Intensity-dependent Rabi model with a Kerr term: can a converged truncation be trusted?

A doublet (σz = ±1, σ₊ = σ₋† = |↑⟩⟨↓|) couples to an untruncated oscillator a. In units of a's quantum,
H = a†a + 2.5σz + 0.0002a†²a² + 0.48(a√(a†a) + √(a†a)a†)(σ₊ + σ₋).
Among the states that H connects to |0,↓⟩ (no quanta), the lowest level seems to settle when a few are kept. Is that plateau the sector's ground energy?

Bounds are rounded outwards (lower ones down, upper ones up). Gaps and percentages come from the printed numbers, and the percentage for the plateau is rounded up.

a√(a†a)σ₊ annihilates |0,↓⟩, and √(a†a)a†σ₊ and √(a†a)a†σ₋ alternately generate |0,↓⟩, |1,↑⟩, |2,↓⟩, |3,↑⟩, |4,↓⟩, …. In this chain d(n) = ⟨n|H|n⟩ and β(n) = ⟨n−1|H|n⟩², counting sites from 0.
|2j,↓⟩: d(2j) = 2j − 2.5 + 0.0002(2j)(2j−1) = 0.0008j² + 1.9996j − 2.5, β(2j) = 0.2304(2j)².
|2j+1,↑⟩: d(2j+1) = (2j+1) + 2.5 + 0.0002(2j+1)(2j) = 0.0008j² + 2.0004j + 3.5, β(2j+1) = 0.2304(2j+1)².
Thus d = −2.5, 3.5, −0.4996, 5.5012, 1.5024, 7.504, 3.506, 9.5084, … and β = 0, 0.2304, 0.9216, 2.0736, 3.6864, 5.76, 8.2944, 11.2896, ….

Cut after sites 1, 2, 3, 4, 6 and 8, the chain gives the upper bounds −2.53815733, −2.54121785, −2.54169992, −2.54177268, −2.54178963 and −2.54179040.

Further along, a flat wave of alternating sign has about this energy:
n | (d(n) + d(n+1))/2 | β(n+1) | β(n+2) | mean d minus both √β
2 | 2.5008 | 2.0736 | 3.6864 | −0.859
4 | 4.5032 | 5.76 | 8.2944 | −0.777
10 | 10.52 | 27.8784 | 33.1776 | −0.520
20 | 20.58 | 101.6064 | 111.5136 | −0.0600
40 | 40.82 | 387.3024 | 406.4256 | 0.980
100 | 102.5 | 2350.3104 | 2397.0816 | 5.06
200 | 208.5 | 9308.3904 | 9401.2416 | 15.1
400 | 432.5 | 37048.5504 | 37233.5616 | 47.1

For any weight q > 0, a link can lower the energy by at most qψ(n)² + (β/q)ψ(n−1)², by a completed square. So H ≥ diag R, with R(n) = d(n) − q(n) − β(n+1)/q(n+1) and q(0) = 0. The weights q(2j) = 0.64(2j) and q(2j+1) = 0.64(2j+1) give
R(2j) = 0.0008j² + 1.9996j − 2.5 − 0.64(2j) − 0.36(2j+1) = 0.0008j² − 0.0004j − 2.86,
R(2j+1) = 0.0008j² + 2.0004j + 3.5 − 0.64(2j+1) − 0.36(2j+2) = 0.0008j² + 0.0004j + 2.14.
So the lowest energy is E ≥ R(0) = −2.86.

Now keep up to 9 sites exact. For the tail, q(2j) = 0.4(2j) and q(2j+1) = 0.48(2j+1) give
R(2j) = 0.0008j² + 1.9996j − 2.5 − 0.4(2j) − 0.48(2j+1) = 0.0008j² + 0.2396j − 2.98,
R(2j+1) = 0.0008j² + 2.0004j + 3.5 − 0.48(2j+1) − 0.576(2j+2) = 0.0008j² − 0.1116j + 1.868.
Beyond site 8, R(n) ≥ R(141) = −2.024 ≥ x = −2.54181, so there the pivots of H − x, eliminated inwards by p(n) = d(n) − x − β(n+1)/p(n+1), are at least q(n). From q(9) = 4.32, rounding down:
p(8): 8.05301 − 18.6624/4.32 → 3.73301
p(7): 12.05021 − 14.7456/3.73301 → 8.10015
p(6): 6.04781 − 11.2896/8.10015 → 4.65405
p(5): 10.04581 − 8.2944/4.65405 → 8.26362
p(4): 4.04421 − 5.76/8.26362 → 3.34717
p(3): 8.04301 − 3.6864/3.34717 → 6.94166
p(2): 2.04221 − 2.0736/6.94166 → 1.74349
p(1): 6.04181 − 0.9216/1.74349 → 5.51321
p(0): 0.04181 − 0.2304/5.51321 → 0.00001
All are positive, so E ≥ −2.54181. Each row below is a separate certificate, whose pivots keep more digits than the worked ones. With S = d(0) − E ≈ 0.0418:
last site kept | lower (pivots) | upper (chain cut there) | gap/S | time
1 | −2.74 (tail) | −2.53 | 5.0 | 6 ms
2 | −2.5508 | −2.5412 | 0.23 | 6 ms
3 | −2.54194 | −2.54169 | 0.0060 | 5 ms
5 | −2.5417968 | −2.5417868 | 2.4e-4 | 4 ms
6 | −2.5417951 | −2.5417896 | 1.3e-4 | 6 ms
8 | −2.54179069 | −2.54179040 | 6.9e-6 | 6 ms
(tail): set by the least R further out.

So the plateau is the lowest level, to within 0.0007% of S. The last trial state peaks on site 0, |0,↓⟩, with ⟨a†a⟩ ≈ 0.0125 and ⟨σz⟩ ≈ −0.985 (uncertified). The first bound is short by 761% of S.